Moment hierarchy for the transverse-field Ising antiferromagnet on the ruby lattice with the diameters of its hexagons, J = (1, 1, 1), h = 2

Spins 1/2 with Pauli matrices X, Y, Z sit on the infinite ruby lattice with the diameters of its hexagons. Its 2D cell has six sites (A1 to A6), and A3(0,1) is A3 shifted by (0,1) cells. Each cell's 15 bonds form three symmetry classes:
class 1, J₁ = 1: A1–A4, A1–A5, A2–A3, A2–A6, A3–A6, A4–A5 (making triangles)
class 2, J₂ = 1: A1–A2, A1–A3(0,1), A2–A4(−1,0), A3–A5(−1,0), A4–A6(0,1), A5–A6 (making hexagons)
class 3, J₃ = 1: A1–A6(−1,1), A2–A5(−1,1), A3–A4(−1,−1) (diameters, making dimers)
H = Σ J ZᵢZⱼ − h Σ Xᵢ counts each bond once, with h = 2. Bound the ground-state energy per site, e.

Bounds and proved ranges are rounded outwards (lower ends down, upper ends up). Gaps and percentages come from the printed numbers.

Let z₁, z₂, z₃ be the means of ⟨ZZ⟩ over each class and x that of ⟨X⟩ over the sites. Then e = z₁ + z₂ + 0.5 z₃ − 2x. A site's X term anticommutes with its half of its bonds, of norm 2.5. Their squares add, so e ≥ −√(2² + 2.5²) ≥ −3.2016.

Any state bounds e from above. These repeat a unit along the given cell vectors, perhaps with commuting or disjoint gates on top, so that interval arithmetic can evaluate them on the infinite lattice.
optimized unit | repeated by | e ≤
18 unentangled spins | (1,1) (1,−2) | −2.4037
twelve spins with 30 commuting gates exp(−iθSᶻSᶻ), one a bond, in local axes | (1,0) (1,−2) | −2.4219
one 16-site and one 2-site cluster | (1,1) (1,−2) | −2.4387
one 16-site and one 2-site cluster joined by three 4-site and one 2-site gate | (1,1) (1,−2) | −2.4451

The matrix ⟨P†Q⟩ over any list of operators is positive semidefinite in every state. A ground state averaged over symmetries keeps its energy, so entries can be equated under translations and 12 point operations, and many vanish or coincide by spin symmetries and time reversal. Optimizing over the remaining entries, or moments, is a semidefinite program, whose dual certificate is verified in interval arithmetic. The list is centred on A1, with 1 included, and reach is the sum of an operator's sites' distances from the centre, in bonds. For example, with A1, A4, A2, A6(−1,1) as sites 0 to 3, the matrix's real part includes
P \ Q | Z₀ | Z₁ | Z₂ | Z₃ | iY₀
Z₀ | 1 | z₁ | z₂ | z₃ | x
Z₁ | z₁ | 1 | ⟨Z₁Z₂⟩ | ⟨Z₁Z₃⟩ | 0
Z₂ | z₂ | ⟨Z₁Z₂⟩ | 1 | ⟨Z₂Z₃⟩ | 0
Z₃ | z₃ | ⟨Z₁Z₃⟩ | ⟨Z₂Z₃⟩ | 1 | 0
iY₀ | x | 0 | 0 | 0 | 1

rung | operators added (how many) | moments | e ≥ | relative gap to −2.4451 | uncertified z₁, z₂, z₃, x | seconds
1 | X, Y, Z to reach 1 (18); H's own bond strings to reach 1 (5) | 32 | −2.6310 | 7.6% | −0.37, −0.70, −0.70, 0.61 | <0.1
2 | X, Y, Z to reach 3 (117); H's own bond strings to reach 6 (69) | 537 | −2.5605 | 4.7% | −0.33, −0.67, −0.67, 0.61 | 0.2
3 | other Pauli strings on bonds to reach 2 (48) | 1147 | −2.5009 | 2.3% | −0.28, −0.62, −0.62, 0.65 | 0.7
4 | X, Y, Z to reach 5 (342); H's own bond strings to reach 8 (136); other Pauli strings on bonds to reach 4 (224) | 4293 | −2.4865 | 1.7% | −0.28, −0.62, −0.62, 0.64 | 28

Starting from rung 3's −2.5009, each group of operators is either dropped or extended by one shell, and the extensions' gains were used to choose rung 4:
operators | e ≥ if dropped | next reach (how many) | moments | e ≥ if extended
X, Y, Z | −2.5490 | 4 (213) | 1626 | −2.4986
H's own bond strings | −2.5377 | 7 (126) | 1539 | −2.5005
other Pauli strings on bonds | −2.5605 | 3 (192) | 2333 | −2.4884
Dropping other Pauli strings on bonds costs most, 0.0596 or 107% of that rung's gap. Of the extensions that were run, that of other Pauli strings on bonds gains most, 0.0125 or 22% of that rung's gap.

Rung 4 raises the −3.2016 found by hand to −2.4865, with a separate certificate that isn't printed. So −2.4865 ≤ e ≤ −2.4451, which is 0.0414 to 0.0828 below the unentangled state's −2.4037. Diagonalizing 12 sites with periods (1,0) (1,−2) gives an uncertified −2.4270, which the upper bound rules out for the infinite lattice. Minimizing and maximizing a mean under rung 3 and e ≤ −2.4451 bounds it too.
symmetry-averaged mean | rung 4, uncertified | best trial state | proved range
z₁ | −0.279 | −0.270 | −0.324 to −0.188
z₂ | −0.619 | −0.618 | −0.784 to −0.405
z₃ | −0.619 | −0.619 | not run
x | 0.640 | 0.623 | 0.482 to 0.798
ZZ on A1–A6 (2 steps) | 0.262 | not run | 0.132 to 0.372
ZZ on A1–A3 (2 steps) | 0.251 | not run | 0.062 to 0.370
ZZ on A1–A6(1,0) (3 steps) | −0.426 | not run | −0.785 to 0.228
ZZ on A1–A4(0,−1) (3 steps) | −0.250 | not run | not run
ZZ on A1–A4(0,1) (4 steps) | 0.423 | not run | not run

At other values of h, rung 3 and a state with commuting gates, its repeating unit and angles chosen afresh for each row, give these bounds, beside the rung's uncertified means:
h | e ≥ | e ≤ | relative gap | z₁ | z₂ | z₃ | x | ZZ on A1–A6
0.5 | −1.8707 | −1.8694 | 0.070% | −0.33 | −0.98 | −0.98 | 0.15 | 0.33
1 | −1.9908 | −1.9786 | 0.62% | −0.32 | −0.89 | −0.89 | 0.33 | 0.32
1.5 | −2.2064 | −2.1622 | 2.0% | −0.30 | −0.74 | −0.74 | 0.52 | 0.30
2.5 | −2.8495 | −2.7600 | 3.2% | −0.25 | −0.49 | −0.49 | 0.75 | 0.22
3 | −3.2506 | −3.1833 | 2.1% | −0.19 | −0.33 | −0.33 | 0.86 | 0.14
4 | −4.1660 | −4.1431 | 0.55% | −0.12 | −0.17 | −0.17 | 0.95 | 0.05